Ground-state conditions on ⟨ZZ⟩ for the transverse-field Ising ferromagnet on the stacked square-hexagon-dodecagon lattice, J = (−1, −1, −1, −1), h = 2

Spins 1/2 with Pauli matrices X, Y, Z sit on the infinite stacked square-hexagon-dodecagon lattice (identical layers directly above each other). Its 3D cell has twelve sites (A1 to A12), and A10(−1,1,0) is A10 shifted by (−1,1,0) cells. Each cell's 30 bonds form four symmetry classes:
class 1, J₁ = −1: A1–A4, A2–A3, A5–A6, A7–A9, A8–A11, A10–A12 (in a layer, making dimers)
class 2, J₂ = −1: A1–A2, A3–A4, A5–A11, A6–A8, A7–A10, A9–A12 (in a layer, making dimers)
class 3, J₃ = −1: A1–A5, A2–A10(−1,1,0), A3–A8(0,1,0), A4–A9, A6–A7, A11–A12(−1,0,0) (in a layer, making dimers)
class 4, J₄ = −1: A1–A1(0,0,1), A2–A2(0,0,1), A3–A3(0,0,1), A4–A4(0,0,1), A5–A5(0,0,1), A6–A6(0,0,1), A7–A7(0,0,1), A8–A8(0,0,1), A9–A9(0,0,1), A10–A10(0,0,1), A11–A11(0,0,1), A12–A12(0,0,1) (between layers, making chains)
H = Σ J ZᵢZⱼ − h Σ Xᵢ counts each bond once, with h = 2. Bound z₄, the mean of ⟨ZZ⟩ over the class-4 bonds, from both sides, for every periodic state that has the least energy per site, e.

Bounds and ranges are rounded outwards (lower ends down, upper ends up). Widths and percentages come from the printed numbers.

Let z₁, z₂, z₃, z₄ be the means of ⟨ZZ⟩ over each class and x that of ⟨X⟩ over the sites. Then e = −0.5 z₁ − 0.5 z₂ − 0.5 z₃ − z₄ − 2x. A ground state is stationary, ⟨[H, O]⟩ = 0 for any local O. It is also stable, ⟨P†[H, P]⟩ ≥ 0, as no local operator P can lower its energy (Bratteli–Kishimoto–Robinson). Both conditions are linear in the state, so they survive averaging over symmetries.

Call A1 site 0 and its neighbours A4, A2, A5, A1(0,0,1), A1(0,0,−1) sites 1 to 5. Then
  [H, Z₀]/2i = 2Y₀
  [H, Y₀]/2i = −2Z₀ + X₀Z₁ + X₀Z₂ + X₀Z₃ + X₀Z₄ + X₀Z₅
For P = aZ₀ + ibY₀, stability reads a²(2x) + 2ab(2) + b²(2x + z₁ + z₂ + z₃ + 2z₄) ≥ 0 for all real a and b. So x > 0 and, since |⟨ZZ⟩| ≤ 1, the determinant gives 2x² + 5x ≥ 2. That alone proves x ≥ 0.350.
Stationarity of Y₀Z₁, with equivalent strings merged, is
  x + 2⟨Y₀Y₁⟩ − 2z₁ + ⟨X₀Z₁Z₂⟩ + ⟨X₀Z₁Z₃⟩ + 2⟨X₀Z₁Z₄⟩ = 0.

Any state bounds e from above. These repeat a unit along the given cell vectors, perhaps with commuting or disjoint gates on top, so that interval arithmetic can evaluate them on the infinite lattice.
optimized unit | repeated by | e ≤
twelve unentangled spins | (1,0,0) (0,1,0) (0,0,1) | −2.9 + 10⁻⁶
twelve spins with 30 commuting gates exp(−iθSᶻSᶻ), one a bond, in local axes | (1,0,0) (0,1,0) (0,0,1) | −2.9031
two 12-site clusters | (1,0,0) (0,1,0) (0,0,2) | −2.9024
one 16-site and one 8-site cluster joined by six 4-site gates | (1,0,0) (0,1,1) (0,0,2) | −2.9036

The matrix ⟨P†Q⟩ over any list of operators is positive semidefinite in every state. A ground state averaged over symmetries keeps its energy, so entries can be equated under translations and 24 point operations, and many vanish or coincide by spin symmetries and time reversal. Optimizing over the remaining entries, or moments, is a semidefinite program, whose dual certificate is verified in interval arithmetic. The list is centred on A1, with 1 included, and reach is the sum of an operator's sites' distances from the centre, in bonds. This positivity uses X, Y, Z to reach 3 (132); H's own bond strings to reach 3 (25); other Pauli strings on bonds to reach 1 (40). Stability uses X, Y, Z to reach 1 (18); bond strings to reach 1 (45). The equations come from those short products O of two listed operators whose commutator needs no new moment. Each row minimizes and maximizes z₄, and also e where no trial energy is assumed.
row | constraints | moments | equations | z₄ | width, of the possible 2 | e | seconds for z₄
1 | positivity, and e at most the unentangled state's | 1097 | 0 | 0.769 to 0.882 | 5.7% | ≥ −2.9108 | 2
2 | positivity, and e at most the best trial state's | 1097 | 0 | 0.781 to 0.873 | 4.6% | ≥ −2.9108 | 2
3 | positivity and stationarity, with no trial state | 1097 | 29 | −0.878 to 0.878 | 88% | −2.9107 to 2.9107 | 2
4 | row 3, and stability for P on one site | 1097 | 29 | −0.083 to 0.843 | 46% | −2.9107 to −2.0159 | 3
5 | row 3, and stability for sums of one-site operators | 1097 | 29 | −0.020 to 0.841 | 43% | −2.9107 to −2.1501 | 2
6 | row 5, with bond strings in those sums | 1324 | 68 | 0.057 to 0.837 | 39% | −2.9089 to −2.2372 | 3
7 | row 6 without stationarity | 1324 | 0 | 0.025 to 0.838 | 41% | −2.9098 to −2.2129 | 4
8 | row 6, and e at most the best trial state's | 1324 | 68 | 0.819 to 0.837 | 0.90% | ≥ −2.9089 | 5
9 | row 8 with longer lists | 3446 | 255 | 0.826 to 0.836 | 0.50% | ≥ −2.9065 | 45

Row 9 takes other Pauli strings on bonds to reach 3 (200) for positivity and X, Y, Z to reach 2 (57) for stability. The trial energy alone (row 2) leaves a window of 0.092, stability and stationarity alone (row 6) leave 0.78, and together (row 8) they leave 0.018. With no wavefunction at all, the conditions prove e ≤ −2.2372, which is weaker than even the unentangled state.

The rows' certificates aren't printed. Row 9 gives the best lower bound on e, and a trial state the best upper one. So −2.9065 ≤ e ≤ −2.9036, which is 0.0036 to 0.0065 below the unentangled state's −2.9. Quantum Monte Carlo on 3072 sites at temperature 1/10 gives an uncertified −2.9044 ± 0.0004.
The result is 0.826 ≤ z₄ ≤ 0.836, from row 9. The unentangled state has 0.840, which is ruled out, and the best trial state has 0.836. Row 8 also bounds other symmetry-averaged means:
mean | proved range
z₁ | 0.814 to 0.837
z₂ | 0.814 to 0.837
z₃ | 0.813 to 0.837
ZZ on A1–A4(0,0,1) (2 steps apart) | 0.809 to 0.835
ZZ on A1–A5(0,0,1) (2 steps apart) | 0.808 to 0.835
ZZ on A1–A3(0,0,1) (3 steps apart) | 0.806 to 0.835

At other fields, row 6 needs no trial state to give:
h | z₄ | e | width of e's range, relative to its lower end
0.5 | −0.582 to 0.991 | −2.5251 to −0.7642 | 70%
1 | −0.266 to 0.960 | −2.6008 to −1.2770 | 51%
1.5 | −0.065 to 0.909 | −2.7283 to −1.7621 | 35%
2.5 | 0.122 to 0.741 | −3.1445 to −2.7113 | 14%
3 | 0.144 to 0.623 | −3.4371 to −3.1876 | 7.3%
4 | 0.128 to 0.331 | −4.1989 to −4.1499 | 1.2%